The first gap of the optical lattice −6 cos 2x

An atom on the infinite line has H = −d²/dx² + V with V = −6 cos 2x, of period π, in recoil units. Bound the gap between bands 1 and 2.

Bounds are rounded outwards (lower ones down, upper ones up). Percentages, and bounds on the gap for this V, come from the printed numbers.

V is even, so by Floquet theory gap n lies between the levels aₙ and bₙ that grow out of cos nx and sin nx. Here they are a₁ and b₁, of antiperiod π. Adding the amplitudes gives V ≥ v = −6.

a₁ is the lowest level among cos x, cos 3x, cos 5x, …, where
V cos x = −3 cos x − 3 cos 3x
V cos 3x = −3 cos x − 3 cos 5x
V cos 5x = −3 cos 3x − 3 cos 7x
Twice the mean of f(H − E)g, for f and g up to cos 5x, is the matrix

  [−2 − E, −3, 0]
  [−3, 9 − E, −3]
  [0, −3, 25 − E]

At E = −2.785 its pivots in Gaussian elimination (exact in sign) are 0.785, 0.320 and −0.337. As one is negative, min–max gives a₁ < −2.785. On the omitted waves H − E ≥ q² + v − E, where q ≥ 7 is the wave number. So the Schur complement is at least the matrix minus Σ uuᵀ/(q² + v − E), with u each wave's column of couplings. For the lower bound take E = −2.786:

omitted | u | denominator
cos 7x | (0, 0, −3) | 49 − 6 + 2.786 = 45.786

The entries that change are
(3, 3): 27.786 − 9/45.786 ≈ 27.5894

The pivots become 0.786, 0.336 and 0.773. As none is negative, a₁ ≥ −2.786.

b₁ is the lowest level among sin x, sin 3x, sin 5x, …, where
V sin x = 3 sin x − 3 sin 3x
V sin 3x = −3 sin x − 3 sin 5x
V sin 5x = −3 sin 3x − 3 sin 7x
Up to sin 5x the matrix is

  [4 − E, −3, 0]
  [−3, 9 − E, −3]
  [0, −3, 25 − E]

At E = 2.52 its pivots are 1.48, 0.399 and −0.0810. As one is negative, b₁ < 2.52. For the lower bound take E = 2.518:

omitted | u | denominator
sin 7x | (0, 0, −3) | 49 − 6 − 2.518 = 40.482

The entries that change are
(3, 3): 22.482 − 9/40.482 ≈ 22.2597

The pivots become 1.48, 0.409 and 0.262. As none is negative, b₁ ≥ 2.518.

So 5.303 ≤ b₁ − a₁ ≤ 5.306. With other numbers of waves in each sector:

waves | a₁ | b₁ | uncertainty/gap | time
1 | [−3.5, −1.9] | [0.4, 4.1] | 99.9% | 13 ms
2 | [−2.792, −2.764] | [2.49, 2.60] | 2.6% | 2 ms
3 | [−2.78540, −2.78524] | [2.51893, 2.51972] | 0.018% | 2 ms
4 | [−2.78537973, −2.78537942] | [2.5190389, 2.5190408] | 4.2×10⁻⁵% | 2 ms

The gap therefore lies in [5.30441832, 5.30442053]. Against b₁ ≈ 2.5190391 (from a more precise calculation), the upper bound from three waves, 2.5197197, is 0.0006806 too high and the lower one, 2.5189391, is 0.0001000 too low. Aronszajn's projection of V − v on the same waves leaves it 0.0000604 too low.

A band's Wannier function is centred on x = 0 if its two edges have the same parity, and on π/2 otherwise (Kohn, Zak). Certified with up to 24 waves, and rounded outwards:

band | bottom | top | centre
1 | a₀ ≥ −2.835 | a₁ ≤ −2.785 | 0
2 | b₁ ≥ 2.519 | b₂ ≤ 3.277 | 0
3 | a₂ ≥ 6.045 | a₃ ≤ 9.224 | 0

Changing one amplitude:

amplitude of cos 2x | a₁ − b₁
−1.5 | [−1.49, −1.48]
−3 | [−2.90, −2.89]
−6 | [−5.31, −5.30]
−12 | [−8.58, −8.57]